Lehmann's bounds on four ³Σ⁺ levels of He₃H⁵⁺ (line, R = 1.25 bohr)

Two electrons move in the continuum around fixed nuclei: He(1), He(2), H and He(3) lie on a line in that order, with spacing R, where R = 1.25. In atomic units Ĥ = h₁ + h₂ + 1/r₁₂, with h = −∇²/2 − 2/r_He(1) − 2/r_He(2) − 1/r_H − 2/r_He(3). Energies omit the nuclear repulsion, 2·2/1.25 + 4/1.25 + 2/2.5 + 4/2.5 + 4/3.75 ≈ 9.867. The point group is C∞v, of whose rotations about the z axis only multiples of 45° are used to sort the states. In the sector ³Σ⁺ (totally symmetric), the levels are E₀ ≤ E₁ ≤ …, with each multiplet counted once. Enclose the lowest few together.

Energy bounds are rounded outwards (lower ones and ρ down, upper ones up), and certified gaps are rounded up. Heights above E₀ and their percentages come from the printed bounds.

The states of h below −1.2 are counted by the eigenvalues above 1 of its Birman–Schwinger kernel. Expanding that in 2024 Sturmians, with a bound on the rest, shows that eigenvalue number 27 is at most 0.973, so there are only 26: 10×σ + 5×π + 2×δ + φ. Gaussian orbitals |i⟩ approximate those, and 2×π + 2×σ more allow for correlation. Bounds on their residuals prove h ≥ Σ eᵢ|i⟩⟨i| − 1.2(1 − P), where P projects on all 32. These are the main ones used below, with their radius about the centre of charge, their mean inverse distance from each kind of centre (which shows where they sit) and their e:

orbital | √⟨r²⟩ | ⟨1/r_He(1)⟩ | ⟨1/r_He(2)⟩ | ⟨1/r_H⟩ | ⟨1/r_He(3)⟩ | e
1σ | 1.16 | 1.09 | 1.86 | 0.75 | 0.39 | −5.318
2σ | 1.73 | 0.72 | 0.61 | 1.04 | 1.31 | −4.380
3σ | 1.82 | 1.31 | 0.96 | 0.65 | 0.91 | −3.982
4σ | 1.73 | 0.60 | 0.92 | 1.12 | 0.96 | −2.923
5σ | 2.2 | 0.53 | 0.59 | 0.58 | 0.38 | −2.269
6σ | 2.9 | 0.52 | 0.42 | 0.41 | 0.44 | −1.895

Without repulsion a configuration has its bare energy, the sum of its e. A state with an electron outside P is only known to lie above −5.318 − 1.2 = −6.518, a ceiling on every bound from these orbitals. Bazley's projection restores part of the repulsion: by Cauchy–Schwarz, 1/r₁₂ is at least the operator that is (Q r₁₂ Q)⁻¹ on a set Q of configurations and 0 elsewhere, so that replacement lowers every level.

Alone in Q, a configuration is lifted by 1/⟨r₁₂⟩, which is less than its true ⟨1/r₁₂⟩, while the others stay at their bare energies. The lowest few are:

sector | configuration | bare | ⟨r₁₂⟩ | bare + 1/⟨r₁₂⟩ | ⟨1/r₁₂⟩
³Σ⁺ | 1σ 2σ | −5.318 − 4.380 = −9.698 | 2.319 | −9.27 | 0.504
³Σ⁺ | 1σ 3σ | −5.318 − 3.982 = −9.300 | 1.954 | −8.79 | 0.612
³Σ⁺ | 2σ 3σ | −4.380 − 3.982 = −8.362 | 2.993 | −8.03 | 0.403
³Σ⁺ | 1σ 4σ | −5.318 − 2.923 = −8.241 | 2.059 | −7.76 | 0.596
³Σ⁺ | 1σ 5σ | −5.318 − 2.269 = −7.587 | 2.279 | −7.15 | 0.513
³Σ⁺ | 2σ 4σ | −4.380 − 2.923 = −7.303 | 2.105 | −6.83 | 0.579
³Σ⁺ | 1σ 6σ | −5.318 − 1.895 = −7.213 | 2.891 | −6.87 | 0.405

That projection supplies a ρ ≤ Eₙ. Take the lowest n Ritz functions ψ of K correlated Gaussians, with upper bounds λ and residuals r = (Ĥ − λ)ψ. If their matrix of (Ĥ − x)(Ĥ − ρ) has k negative eigenvalues, then at least k levels lie between x and ρ, so Eₙ₋ₖ > x. That is Lehmann's bound. Even with half its kinetic energy, h is certified to stay above −8.2. So with T the electrons' kinetic energy and any s > 0, Ĥ + c ≥ (T + s)/2 for c = 16.4 + s/2. Dividing the product by Ĥ + c gives a weighted bound, in which (ρ + c)μ takes the place of ‖r‖² when x is near λ, for a certified μ ≥ 2⟨r|(T + s)⁻¹|r⟩. For comparison, "one by one" estimates the gap from applying that to single functions from the top down, each taking as its ρ the better of the result for the level above and Bazley's bound on it.

³Σ⁺ has 12·11/2 (σ⊗σ) + 7·6/2 (π⊗π) + 2·1/2 (δ⊗δ) = 88 configurations. With Q made from the lowest orbitals:

orbitals | size of Q | E₀ ≥ | E₁ ≥ | E₂ ≥ | E₃ ≥ | E₄ ≥
2 | 1 | −9.300 | −9.267 | −8.362 | −8.241 | −7.587
3 | 3 | −9.254 | −8.749 | −8.241 | −8.006 | −7.587
4 | 6 | −9.245 | −8.730 | −7.983 | −7.723 | −7.587
8 | 7 | −9.244 | −8.730 | −7.983 | −7.722 | −7.587
12 | 16 | −9.242 | −8.726 | −7.981 | −7.720 | −7.144
18 | 34 | −9.241 | −8.718 | −7.977 | −7.707 | −7.139
26 | 56 | −9.241 | −8.715 | −7.976 | −7.702 | −7.131
29 | 71 | −9.240 | −8.707 | −7.973 | −7.692 | −7.128
32 | 88 | −9.239 | −8.706 | −7.973 | −7.689 | −7.121

Take n = 4, ρ = −7.121, s = 5 and c = 18.9. In brackets is each Ritz value's gap to its weighted lower bound, with both rounded outwards:

K | λ₀ | λ₁ | λ₂ | λ₃ | seconds
8 | −8.969 (9.489) | −8.455 (5.495) | −7.508 (3.322) | −7.143 (3.092) | 0.5
16 | −9.153 (2.096) | −8.573 (1.948) | −7.833 (2.114) | −7.525 (2.330) | 0.9
32 | −9.209 (0.249) | −8.657 (0.619) | −7.919 (1.068) | −7.604 (1.265) | 1.9
64 | −9.226 (0.065) | −8.677 (0.103) | −7.954 (0.231) | −7.648 (0.429) | 4.8
128 | −9.2309 (0.0085) | −8.682 (0.018) | −7.961 (0.034) | −7.657 (0.077) | 15
256 | −9.23154 (0.00096) | −8.6838 (0.0020) | −7.9620 (0.0042) | −7.6591 (0.0093) | 45

At K = 256, the certified gaps compare with the estimates from the matrix's diagonal alone:

level | ‖r‖²/(ρ − λ) | unweighted gap | μ(ρ + c)/(ρ − λ) | weighted gap | one by one
E₀ | 0.590/2.11054 ≈ 0.28 | 0.31 | 0.000171·11.779/2.11054 ≈ 0.00095 | 0.00096 | 0.0032
E₁ | 0.644/1.5628 ≈ 0.41 | 0.42 | 0.000259·11.779/1.5628 ≈ 0.0020 | 0.0020 | 0.0040
E₂ | 0.674/0.8410 ≈ 0.80 | 0.93 | 0.000292·11.779/0.8410 ≈ 0.0041 | 0.0042 | 0.011
E₃ | 0.674/0.5381 ≈ 1.3 | 1.2 | 0.000420·11.779/0.5381 ≈ 0.0092 | 0.0093 | 0.0092

level | leading configurations (uncertified) | best enclosure | height above E₀
E₀ | 1σ 2σ 94% | [−9.23250, −9.23154] | —
E₁ | 1σ 3σ 94% | [−8.6858, −8.6838] | [0.54574, 0.54870] (±0.27%)
E₂ | 2σ 3σ 98% | [−7.9662, −7.9620] | [1.26534, 1.27050] (±0.20%)
E₃ | 1σ 4σ 97% | [−7.6684, −7.6591] | [1.56314, 1.57340] (±0.33%)